³⁴Cl in the s1/2–d3/2 shell model with a Gaussian force, spin 0

³⁴Cl is modelled as three protons and three neutrons outside an inert ²⁸Si core, in the finite basis of the orbits 1s1/2 and 0d3/2 at ε = 0 and 1.3 MeV. They interact only through the force v exp(−r₁₂²/b²), for oscillator orbitals of length b, with v = −36, −24, 12 and 60 MeV in triplet-even, singlet-even, triplet-odd and singlet-odd states. Bound E, the lowest of the 11 levels with spin I = 0.

Bounds are rounded outwards (lower ones down, upper ones up). Gaps come from the printed numbers.

Diagonal elements of the interaction V, in MeV:
s1/2–s1/2, J = 0, 1: −1.95, −2.93
s1/2–d3/2, J = 1, 2: −2.78, −0.56 (T = 0) and 0.56, −0.41 (T = 1)
d3/2–d3/2, J = 0…3: −0.81, −0.10, −0.09, −2.02
Between J = 0 pairs in s1/2, d3/2, V ≈ [−1.95, −0.52; −0.52, −0.81].

Average over all determinants of protons (s1/2)² (d3/2)¹, neutrons (s1/2)² (d3/2)¹. Pair counts times means of the unrounded V, isospin 0 then 1, are 3·(−2.930) + 3·(−1.953) for s1/2–s1/2, 2·(−1.390) + 6·(−0.046) for s1/2–d3/2 and (5/8)·(−1.444) + (3/8)·(−0.207) for d3/2–d3/2. With Σε = 2.6, this centroid, taken without regard to spin, is −16.09.

H is the sum over 15 pairs of V + (ε₁ + ε₂)/5, whose lowest eigenvalues, with their (J, T), are at least −3.010 (1, 0), −2.756 (1, 0), −2.105 (0, 1) and −1.499 (3, 0). So E ≥ 15·(−3.010) ≥ −45.15. By Yang's bound one pair state holds at most 6·8/(2·12) = 2 pairs, so filling the multiplets gives E ≥ 6·(−3.010) + 6·(−2.756) + 3·(−2.105) ≥ −40.92.

Minimizing ⟨H⟩ over two-body density matrices that obey necessary conditions gives a lower bound. Coupled to good angular momentum, the matrix has 15 entries, with ⟨I²⟩ = 0. D, Q and G require ⟨O†O⟩ ≥ 0 for O = aa, a†a† and a†a, and T1 and T2 require ⟨O†O + OO†⟩ ≥ 0 for a†a†a† and a†a†a, in blocks labelled by the rank and isospin of O. Where a row's optimum clearly violates a block not yet imposed, one is named.
conditions | blocks, largest size | E ≥ | gap | violated eigenvalue | time
D | 6, 3 | −45.11 | 918% | G(0, 1): −4.2 | 9 ms
DQ | 12, 3 | −37.42 | 674% | G(0, 1): −2.0 | 10 ms
DG | 14, 4 | −17.67 | 47% | Q(1, 1): −0.0034 | 30 ms
DQG | 20, 4 | −17.66 | 46% | T1(3/2, 3/2): −0.085 | 30 ms
+T1 | 27, 5 | −16.47 | 8.6% | T2(3/2, 1/2): −0.014 | 40 ms
+T2 | 36, 17 | −16.34 | 4.4% | – | 50 ms
From above, diagonalization (84 states, 10 ms) gives −16.20. So −16.34 ≤ E ≤ −16.20 MeV, with the lower bound from the +T2 row, whose own certificate isn't printed. Gaps to that upper bound are shares of 3.15 MeV, the depth of V's lowest eigenvalue.

In the trial state, the DQG certificate's squares make up its gap of 1.46 MeV (G 96%, D 3%, Q 1%). Of its 8 G blocks, these matter most. Listed, from unrounded values, are the lowest eigenvalue at the DQ optimum, the MeV lost if the block is dropped, its squares' value in the trial state, and the main transitions in its leading square (where that is well determined).
block | eigenvalue | loss | value | transitions
(0, 1) | −2.00 | 2.8 | 0.52 | 87% s1/2→s1/2, 13% d3/2→d3/2
(1, 1) | −0.91 | 1.1 | 0.81 | 46% d3/2→s1/2, 28% d3/2→d3/2, 22% s1/2→s1/2
(1, 0) | −1.11 | 0.81 | 0.06 | –

The orbits' occupations (uncertified), and the number of pairs in the fullest J = 0 isotriplet:
optimum | s1/2 | d3/2 | pairs
DQ | 2.00 | 4.00 | <0.001
DQG | 3.60 | 2.40 | 2.82
+T1 | 3.89 | 2.11 | 2.90
+T2 | 3.91 | 2.09 | 2.89
diagonalization | 3.96 | 2.04 | 2.95

The lowest level of each of these spins, with the same H, has these two lower bounds and upper bound:
I | DQG | +T2 | E ≤
0 | −17.66 | −16.34 | −16.20
1 | −17.91 | −16.71 | −15.52
2 | −18.06 | −17.07 | −15.34
3 | −17.77 | −17.35 | −17.32
4 | −15.25 | −12.63 | −11.53
5 | −11.13 | −6.68 | −6.67
Above the I = 3 level, I = 0 lies at 0.98 to 1.15, I = 1 lies at 0.61 to 1.83 and I = 2 lies at 0.25 to 2.01 MeV, and I = 4 and 5 lie above it too.